Temple's bound with a proved gap for a 12-site piece of the triangular lattice in the Hubbard model

The sites, with one orbital each, lie on a triangular grid:

 1
   2   3   4   5
 6   7   8       9
  10      11  12

The 17 nearest-neighbour bonds are 1–2–3–4–5, 6–7–8, 11–12, 2–6, 2–7, 3–7, 3–8, 4–8, 5–9, 6–10, 7–10, 8–11 and 9–12. The Hamiltonian is H = −t Σ hᵢⱼ + U Σ nᵢ↑nᵢ↓, where hᵢⱼ = Σσ (c†ᵢσ cⱼσ + h.c.) hops along a bond. Here t = 1 and U = 2, so energies are in units of t.

With six electrons and total spin 1, this finite lattice model has 23,166 multiplets, with energies E₀ ≤ E₁ ≤ …. We bound E₀ from both sides, using only products of the Hamiltonian with vectors.

Bounds are rounded outwards: lower ones (including Temple's ρ) down, and upper ones (the mean energies) up. Differences and percentages come from the printed numbers.

Temple's inequality says that a state with mean energy m and variance σ² gives E₀ ≥ m − σ²/(ρ − m), provided that m < ρ ≤ E₁. It follows from ⟨(H − E₀)(H − ρ)⟩ ≥ 0. A Ritz value for E₁ is an upper bound, so it can't serve as ρ. But the repulsion is positive, so no level Eⱼ falls as U grows, and at U = 0 all are known. The one-electron levels are −3.5023, −2.0453, −1.3490, −1.0251, −0.7825, 0.1912, 0.6741, 0.8094, 1.2523, 1.5542, 2.0078 and 2.2152. Listing their occupations from the lowest up, the free triplets begin:

level | occupations | energy
E₀ | 2211 | −13.4693
E₁ | 22101 | −13.2267
E₂ | 22011 | −12.9028
E₃ | 2121 | −12.7730
E₄ | 21201 | −12.5304
E₅ | 2112 | −12.4491
E₆ | 221001 | −12.2530
E₇–E₉ | 21111 | −12.2065
E₁₀ | 21102 | −11.9639

The free E₁ gives ρ = −13.227, but at U = 2 the best trial state has m = −12.3693017, which is above it. So start from E₁₀ ≥ −11.964 and raise U in steps, with the start and the steps planned from the numerical low spectrum up to the final U. Eⱼ ≥ x means that at most j levels lie below x, so finding i of them in a window under x leaves at most j − i below the window, there and at all larger U. Residuals verify each value to 10⁻⁴ (1.3 s in all, without the planning).

U | known | eigenvalues found below that | conclusion
0.3 | E₁₀ ≥ −11.964 | −11.9939, −12.0171, −12.0463, −12.0633 | E₆ ≥ −12.064
0.55 | E₆ ≥ −12.064 | −12.0857, −12.1746 | E₄ ≥ −12.175
0.9 | E₄ ≥ −12.175 | −12.2038 | E₃ ≥ −12.204
1.25 | E₃ ≥ −12.204 | −12.2079 | E₂ ≥ −12.208
1.85 | E₂ ≥ −12.208 | −12.2311 | E₁ ≥ −12.232

So ρ = −12.232 is valid at U = 2, whereas such a chain from E₆ or E₇ is estimated to end near −12.41 or −12.39. The trial states are Lanczos vectors grown from the free ground triplet, which has Σ⟨nᵢ↑nᵢ↓⟩ = 0.0016 + 0.0540 + 0.0634 + 0.0866 + 0.0611 + 0.0677 + 0.0861 + 0.0996 + 0.0477 + 0.0233 + 0.0503 + 0.0428 = 0.6842, and so m ≈ −13.4693 + 2×0.6842. The tridiagonal matrix begins with −12.10, −4.57, −3.46, −1.39, −2.13 on its diagonal and 1.30, 2.80, 4.90, 5.38 beside it. Lehmann's bound is Temple's for the vector of the same Krylov space that makes it highest. Widths are shares of the 0.268 that m gains in all.

Lanczos steps | m ≥ E₀ | σ² | ρ − m | Temple | width | Lehmann | width
0 | −12.101 | 1.69 | −0.131 | no bound | – | no bound | –
1 | −12.3198 | 0.2154 | 0.0878 | −14.78 | 918% | −14.56 | 836%
2 | −12.3469 | 0.0819 | 0.1149 | −13.06 | 266% | −12.86 | 191%
3 | −12.357 | 0.0373 | 0.125 | −12.66 | 113% | −12.54 | 68%
4 | −12.362 | 0.0168 | 0.130 | −12.50 | 51% | −12.437 | 28%
6 | −12.366 | 0.00711 | 0.134 | −12.420 | 20% | −12.388 | 8.2%
8 | −12.36869 | 0.00237 | 0.13669 | −12.387 | 6.8% | −12.3759 | 2.7%
10 | −12.3691 | 0.000481 | 0.1371 | −12.3727 | 1.3% | −12.3710 | 0.71%
12 | −12.369249 | 0.000134 | 0.137249 | −12.37023 | 0.37% | −12.36971 | 0.17%
15 | −12.369288 | 0.000045 | 0.137288 | −12.36962 | 0.12% | −12.36940 | 0.042%
20 | −12.3693017 | 0.0000042 | 0.1373017 | −12.369333 | 0.012% | −12.369313 | 0.0042%

Taking E₀ ≈ −12.3693017, after three steps the upper bound is off by 0.012 and Temple's by 0.29. The inequality allows the admixed states to sit at ρ, 0.137 above E₀, while their typical excitation energy σ²/(m − E₀) is 0.0373/0.012 ≈ 3.1. The numerical E₁ ≈ −12.168 in place of ρ would narrow Temple's last bracket by a factor of 1.47. Temple's last bound is −12.369333, and Lehmann's best gives −12.369313 ≤ E₀ ≤ −12.3693017. This triplet is nondegenerate, with the next at least 0.1373017 higher.